Ground-state bootstrap of a loop of three Josephson junctions

Superconducting islands 1 and 2 and the ground, 0, are joined by the junctions 1–0 (two pairs at a time), 1–2 (flux phase π/2) and 2–0. A junction of the default area, 1, has capacitance C and Josephson energy 4, in units of e²/2C. A further capacitance 2C joins 1–2. H = 4nᵀc⁻¹n + V, where c is the capacitance matrix in units of C, nⱼ = −i ∂/∂φⱼ counts Cooper pairs, with no cut-off, and
  V = −4 cos φ₂ − 4 cos 2φ₁ + 4 sin(φ₁ − φ₂).
Bound the ground energy E₀ on both sides.

Bounds, including derived ones, are rounded outwards (lower ones down, upper ones up). Gaps and growth factors come from the printed numbers.

Here c = [4, −3; −3, 4], so the charging energy is (16n₁² + 24n₁n₂ + 16n₂²)/7. The ground state is invariant under (φ₁, φ₂) → (−φ₁ + π, −φ₂). For an angle θ, write i[H, θ] = 2κm with [θ, m] = i, and V′ = i[m, V]. The stationarity of m sin tθ is the recursion 2κt⟨m cos tθ m⟩ = ⟨V′ sin tθ⟩ − ½κt³⟨cos tθ⟩. For instance, at t = 1:
  θ = 2φ₁: κ = 64/7, m = 0.5n₁ + 0.375n₂, V′ = 1.5 sin φ₂ + 4 sin 2φ₁ + 0.5 cos(φ₁ − φ₂)
    ⟨m cos θ m⟩ = (56 − 128⟨cos 2φ₁⟩ + 7⟨sin(φ₁ + φ₂)⟩ − 21⟨cos(2φ₁ + φ₂)⟩ + 21⟨cos(2φ₁ − φ₂)⟩ − 56⟨cos 4φ₁⟩ + 7⟨sin(3φ₁ − φ₂)⟩)/512
  θ = φ₁ − φ₂: κ = 8/7, m = 0.5n₁ − 0.5n₂, V′ = −2 sin φ₂ + 4 sin 2φ₁ + 4 cos(φ₁ − φ₂)
    ⟨m cos θ m⟩ = (7⟨cos φ₁⟩ + 14⟨cos(φ₁ + φ₂)⟩ − 4⟨cos(φ₁ − φ₂)⟩ − 7⟨cos(φ₁ − 2φ₂)⟩ − 14⟨cos(3φ₁ − φ₂)⟩ + 14⟨sin(2φ₁ − 2φ₂)⟩)/16
  θ = φ₂: κ = 16/7, m = 0.75n₁ + n₂, V′ = 4 sin φ₂ + 6 sin 2φ₁ − cos(φ₁ − φ₂)
    ⟨m cos θ m⟩ = (28 − 7⟨sin φ₁⟩ − 16⟨cos φ₂⟩ − 28⟨cos 2φ₂⟩ − 42⟨cos(2φ₁ + φ₂)⟩ + 42⟨cos(2φ₁ − φ₂)⟩ + 7⟨sin(φ₁ − 2φ₂)⟩)/64

For a real periodic F, H is the local energy ε = (H exp F)/exp F plus a positive form in the operators ∂ⱼ − ∂ⱼF. Take
  F = 0.5 cos φ₂ + 0.3 cos 2φ₁ − 0.7 sin(φ₁ − φ₂)
  ∂₁F = −0.6 sin 2φ₁ − 0.7 cos(φ₁ − φ₂)
  ∂₂F = −0.5 sin φ₂ + 0.7 cos(φ₁ − φ₂)
  ε = (−171 + 35 sin φ₁ − 500 cos φ₂ − 220 cos 2φ₁ − 42 sin(φ₁ + φ₂) + 560 sin(φ₁ − φ₂) + 50 cos 2φ₂ + 90 cos(2φ₁ + φ₂) − 90 cos(2φ₁ − φ₂) − 35 sin(φ₁ − 2φ₂) + 72 cos 4φ₁ − 42 sin(3φ₁ − φ₂) − 49 cos(2φ₁ − 2φ₂))/175
A sum of squares proves ε ≥ −6.1, so E₀ ≥ −6.1. With more harmonics,
  F = 0.63 cos φ₂ + 0.34 cos 2φ₁ − sin(φ₁ − φ₂) − 0.01 cos(2φ₁ + φ₂) + 0.11 cos(2φ₁ − φ₂) − 0.01 cos 4φ₁
  ε = (−13859 + 1500 sin φ₁ − 23896 cos φ₂ − 6248 cos 2φ₁ − 3400 sin(φ₁ + φ₂) + 25000 sin(φ₁ − φ₂) + 4035 cos 2φ₂ + 50 sin 3φ₁ + 4936 cos(2φ₁ + φ₂) − 2048 cos(2φ₁ − φ₂) + 50 sin(φ₁ + 2φ₂) − 3150 sin(φ₁ − 2φ₂) + 1358 cos 4φ₁ + 200 sin(3φ₁ + φ₂) − 3400 sin(3φ₁ − φ₂) − 315 cos(2φ₁ + 2φ₂) − 5693 cos(2φ₁ − 2φ₂) − 752 cos(4φ₁ + φ₂) + 2248 cos(4φ₁ − φ₂) − 1650 sin(3φ₁ − 2φ₂) − 544 cos 6φ₁ + 200 sin(5φ₁ − φ₂) + 8 cos(4φ₁ + 2φ₂) + 242 cos(4φ₁ − 2φ₂) + 22 cos(6φ₁ + φ₂) − 110 cos(6φ₁ − φ₂) + 16 cos 8φ₁)/8750
Now ε ≥ −5.7, so E₀ ≥ −5.7.

At level L, an operator O combines products of up to L of V's exponentials, and of up to L − 1 with one nⱼ. Every state has ⟨O†O⟩ ≥ 0, and the ground state is stationary and has ⟨O†[H, O]⟩ ≥ 0 too. The least and greatest ⟨H⟩ that they allow bound E₀, by exactly checked semidefinite duals. The gap is from the lower bound to the best trial energy, relative to the energy gained from V, −E₀ ≈ 4.91.

L | operators | lower, from ⟨O†O⟩ alone | lower | upper | gap | seconds
1 | 9 | −7.01 | −6.74 | none | 0.37 | 0.06
2 | 39 | −4.964 | −4.930 | −3.44 | 0.0033 | 0.4
3 | 103 | −4.9213 | −4.914036 | −4.47 | 1.9×10⁻⁵ | 14

Trial states give E₀ ≤ −3.60 (a product state) and E₀ ≤ −4.913944 (all |nⱼ| ≤ 15). With constraints left out at level 2:

restriction | lower | distance from the best trial energy grows by
no exponential multiplies an nⱼ | −5.014 | ×6.2
⟨O†[H, O]⟩ ≥ 0 only at level 1, stationarity kept | −4.955 | ×2.6
no product of two exponentials | −5.22 | ×19
no new operator uses 2φ₁ | −5.03 | ×7.2
no new operator uses φ₂ | −5.03 | ×7.2

The constraints bound other means too. The last two columns are uncertified.

mean of | certified at level 2, with ⟨H⟩ ≤ the trial energy | an optimum of ⟨O†O⟩ ≥ 0 at level 1 | product state
cos 2φ₁ | [0.287, 0.341] | 0.57 | 0.41
sin(φ₁ − φ₂) | [−0.731, −0.712] | −0.85 | −0.45
cos φ₂ | [0.607, 0.635] | 0.80 | 0.66
n₁² | [0.658, 0.735] | 0.80 | 0.59
n₁n₂ | [−0.509, −0.469] | −0.49 | 0 within 10⁻⁴
n₂² | [0.764, 0.810] | 0.74 | 0.48

O = 0.6 sin φ₂ − 0.1 sin 2φ₁ + cos(φ₁ − φ₂) has zero mean, ⟨O[H, O]⟩ ≤ 0.853 and ⟨O²⟩ ≥ 0.67, so E₁ − E₀ ≤ 1.274 (diagonalization gives 0.858). The harmonic approximation min V + ½Σω, with min V ≈ −9.888 and ω ≈ 3.45, 8.85, gives −3.738, which is provably too high.